The binding threshold of a well with an algebraic tail in four dimensions

(a) A particle in four dimensions has H = −∇² + V with V = gP and P = 1/(1 + r²) − 3/(1 + r²)³ (ħ²/2m = 1). Enclose the coupling g* > 0 above which it has a negative level with angular momentum ℓ = 1.
(b) As in (a), with P = 1/(1 + r²) − 5/(1 + r²)³.

Bounds are rounded outwards (lower ones down, upper ones up). Gaps and percentages come from the rounded numbers as printed.

(a) Writing ψ = rYf(r), with Y a spherical harmonic, makes f a radial function in 6 dimensions, with ∇²f = f″ + 5f′/r and weight r⁵. Put y = 1/(1 + r²) ∈ (0, 1], so that y′ = −2ry², r² = 1/y − 1 and P = y − 3y³. For real W(r), integrating ‖f′ + Wf‖² by parts gives H = A†A + U, with A = d/dr + W and U = V + div W − W², where div W = W′ + 5W/r. As A†A ≥ 0, H ≥ inf U, and a number lies under U if the difference can be written with no negative term. If U ≥ 0 at some g, nothing binds there or at any smaller g.

At g = 20, W = 20ry/3 has
  div W = 80y/3 + 40y²/3 and W² = 400y/9 − 400y²/9
  U = 20y/9 + 520y²/9 − 60y³ = y(1 − y)(20/9 + 60y) ≥ 0
so g* ≥ 20.

At g = 40, W = r(17y/2 + 5y²) has
  div W = 34y + 27y² + 20y³ and W² = 289y/4 + 51y²/4 − 60y³ − 25y⁴
  U = 7y/4 + 57y²/4 − 40y³ + 25y⁴ = 25y²(y − 4/5)² + (7/4)y(1 − y) ≥ 0
so g* ≥ 40.

Take f = (1 + y)φ with φ = y⁶. Averaging over the normalized φ², ⟨yⁿ⁺¹⟩/⟨yⁿ⟩ = (n + 9)/(n + 12), so ⟨y⟩ = 3/4, ⟨y²⟩ = 15/26, ⟨y³⟩ = 165/364, ⟨y⁴⟩ = 33/91 and ⟨y⁵⟩ = 33/112. Then
  kinetic = ⟨144y + 192y² − 140y³ − 196y⁴⟩ = 108 + 1440/13 − 825/13 − 924/13 = 1095/13
  potential/g = ⟨y + 2y² − 2y³ − 6y⁴ − 3y⁵⟩ = 3/4 + 15/13 − 165/182 − 198/91 − 99/112 = −33/16
so it binds once g > (1095/13)/(33/16) = 5840/143, and g* ≤ 5840/143 < 40.84.

So 40.00 ≤ g* ≤ 40.84, a gap of 2.1% of g* itself. Numerically (uncertified) g* ≈ 40.751. On the same scale the lower bounds 20.00 and 40.00 miss it by 51% and 1.8%, and the upper by 0.22%.

(b) Put y = 1/(1 + r²) ∈ (0, 1], so that y′ = −2ry², r² = 1/y − 1 and P = y − 5y³.

At g = 8, W = 16ry/3 has
  div W = 64y/3 + 32y²/3 and W² = 256y/9 − 256y²/9
  U = 8y/9 + 352y²/9 − 40y³ = y(1 − y)(8/9 + 40y) ≥ 0
so g* ≥ 8.

At g = 15, W = r(6y + 9y²/2) has
  div W = 24y + 21y² + 18y³ and W² = 36y + 18y² − 135y³/4 − 81y⁴/4
  U = 3y + 3y² − 93y³/4 + 81y⁴/4 = y(y − 2/3)²(15/4 + 81y/4) + y(4/3 − y) ≥ 0
so g* ≥ 15.

Take f = (1 + 2y)φ with φ = y⁴. Averaging over the normalized φ², ⟨yⁿ⁺¹⟩/⟨yⁿ⟩ = (n + 5)/(n + 8), so ⟨y⟩ = 5/8, ⟨y²⟩ = 5/12, ⟨y³⟩ = 7/24, ⟨y⁴⟩ = 7/33 and ⟨y⁵⟩ = 7/44. Then
  kinetic = ⟨64y + 256y² + 80y³ − 400y⁴⟩ = 40 + 320/3 + 70/3 − 2800/33 = 2810/33
  potential/g = ⟨y + 4y² − y³ − 20y⁴ − 20y⁵⟩ = 5/8 + 5/3 − 7/24 − 140/33 − 35/11 = −179/33
so it binds once g > (2810/33)/(179/33) = 2810/179, and g* ≤ 2810/179 < 15.70.

So 15.00 ≤ g* ≤ 15.70, a gap of 4.5% of g* itself. Numerically (uncertified) g* ≈ 15.666. On the same scale the lower bounds 8.00 and 15.00 miss it by 49% and 4.3%, and the upper by 0.22%.